Temple and Schur bounds for Fe₄ as a sulfide-bridged chain

Sites 1, 4 are Fe³⁺ (s = 5/2); sites 2, 3 are Fe²⁺ (s = 2). H = Σ J Sᵢ·Sⱼ over 3 bonds (model values, cm⁻¹):
J = 280 on 1–2
J = 250 on 3–4
J = 70 on 2–3
Bound E(S), the lowest energy of total spin S, and find the ground state's spin.

Bounds are rounded outwards (lower ones down, upper ones up), and the squared elements w and the terms of Schur's sum are rounded up. Errors and differences come from the printed numbers.

With S(…) summing spins, H is H₀ = 280 S₁·S₂ + 250 S₃·S₄ plus V = 70 S₂·S₃. If S(1,2) and S(3,4) have spins a and b, H₀ has Kambe's levels ε = 140 a(a+1) + 125 b(b+1) − 3908.75. Also 70 S₂·S₃ ≥ −70×2×(2 + 1) = −420.

By Weyl, a sector's nth level is at least its nth ε − 420; ρ is this bound for n = 2. Its first Kambe state has ⟨H⟩ = η ≥ E, where each bond of V adds J × projection factors × the dot product of the groups it joins. V's squared elements w to other states follow from 6j symbols, and only nonzero ones are listed. Temple gives E ≥ η − Σw/(ρ − η) if η < ρ. The Schur complement gives E ≥ L if L < ρ and Σ w/(ε − 420 − L) ≤ η − L.

S = 0, 5 multiplets: (a, b) = (1/2, 1/2) at ε = −3710, (3/2, 3/2) at −2915, (5/2, 5/2) at −1590, (7/2, 7/2) at 265, …
  η = −3710 + 70×(−4/3)×(−4/3)×(−3/4) = −11410/3, between −3803.34 and −3803.33, and ρ = −3335.
  To (3/2, 3/2) at −2915: w = 70²×98/9 < 53356
  Temple: E ≥ −3803.34 − 53356/468.33 ≥ −3917.3.
  Schur: L = −3898.1 works, as 53356/563.1 ≤ 94.76 ≤ 94.76.

S = 1, 13 multiplets: (a, b) = (1/2, 1/2) at ε = −3710, (1/2, 3/2) at −3335, (3/2, 1/2) at −3290, (3/2, 3/2) at −2915, …
  η = −3710 + 70×(−4/3)×(−4/3)×(1/4) = −33110/9, between −3678.89 and −3678.88, and ρ = −3755.
  To (1/2, 3/2) at −3335: w = 70²×224/81 < 13551
  To (3/2, 1/2) at −3290: w = 70²×224/81 < 13551
  To (3/2, 3/2) at −2915: w = 70²×490/81 < 29642
  Temple fails, as η ≥ ρ.
  Schur: L = −3898.2 works, as 13551/143.2 + 13551/188.2 + 29642/563.2 ≤ 94.63 + 72.01 + 52.64 = 219.28 ≤ 219.31.

S = 2, 18 multiplets: (a, b) = (1/2, 3/2) at ε = −3335, (3/2, 1/2) at −3290, (3/2, 3/2) at −2915, (1/2, 5/2) at −2710, …
  η = −3335 + 70×(−4/3)×(2/15)×(3/4) = −10033/3, between −3344.34 and −3344.33, and ρ = −3710.
  To (3/2, 1/2) at −3290: w = 70²×49/9 < 26678
  To (3/2, 3/2) at −2915: w = 70²×28/225 < 609.8
  To (1/2, 5/2) at −2710: w = 70²×64/25 = 12544
  To (3/2, 5/2) at −2290: w = 70²×98/25 = 19208
  Temple fails, as η ≥ ρ.
  Schur: L = −3777.7 works, as 26678/67.7 + 609.8/442.7 + 12544/647.7 + 19208/1067.7 ≤ 394.07 + 1.38 + 19.37 + 18 = 432.82 ≤ 433.36. Weyl's −3755 is better.

Diagonalization certifies −3861.190 ≤ E(0) ≤ −3861.189. Errors from that upper end, relative to η − E ≈ −3803.33 + 3861.189 = 57.859, with Schur and Ritz keeping the lowest Kambe states exactly:
  Weyl: ≥ −4130 (465%)
  Temple: ≥ −3917.3 (97.0%)
  1 state: ≥ −3898.1 (64%), ≤ −3803.33 (100%)
  2 states: ≥ −3861.41 (0.38%), ≤ −3860.0 (2.1%)
  3 states: ≥ −3861.190 (<0.01%), ≤ −3861.185 (<0.01%)
Second-order perturbation theory, −3803.33 − 53356/795 ≈ −3870.4, is too low by 16% of η − E.

For other spins Weyl gives E(3) ≥ −3335 from (3/2, 3/2), E(4) ≥ −2710 from (3/2, 5/2), E(5) ≥ −2010 from (5/2, 5/2), and no less for the rest. That leaves S = 0 and 1 open. With every sector diagonalized, E(0) ≤ −3861.189 and any other spin has E ≥ −3784.89, so 0 is lowest, by at least 76.299 cm⁻¹.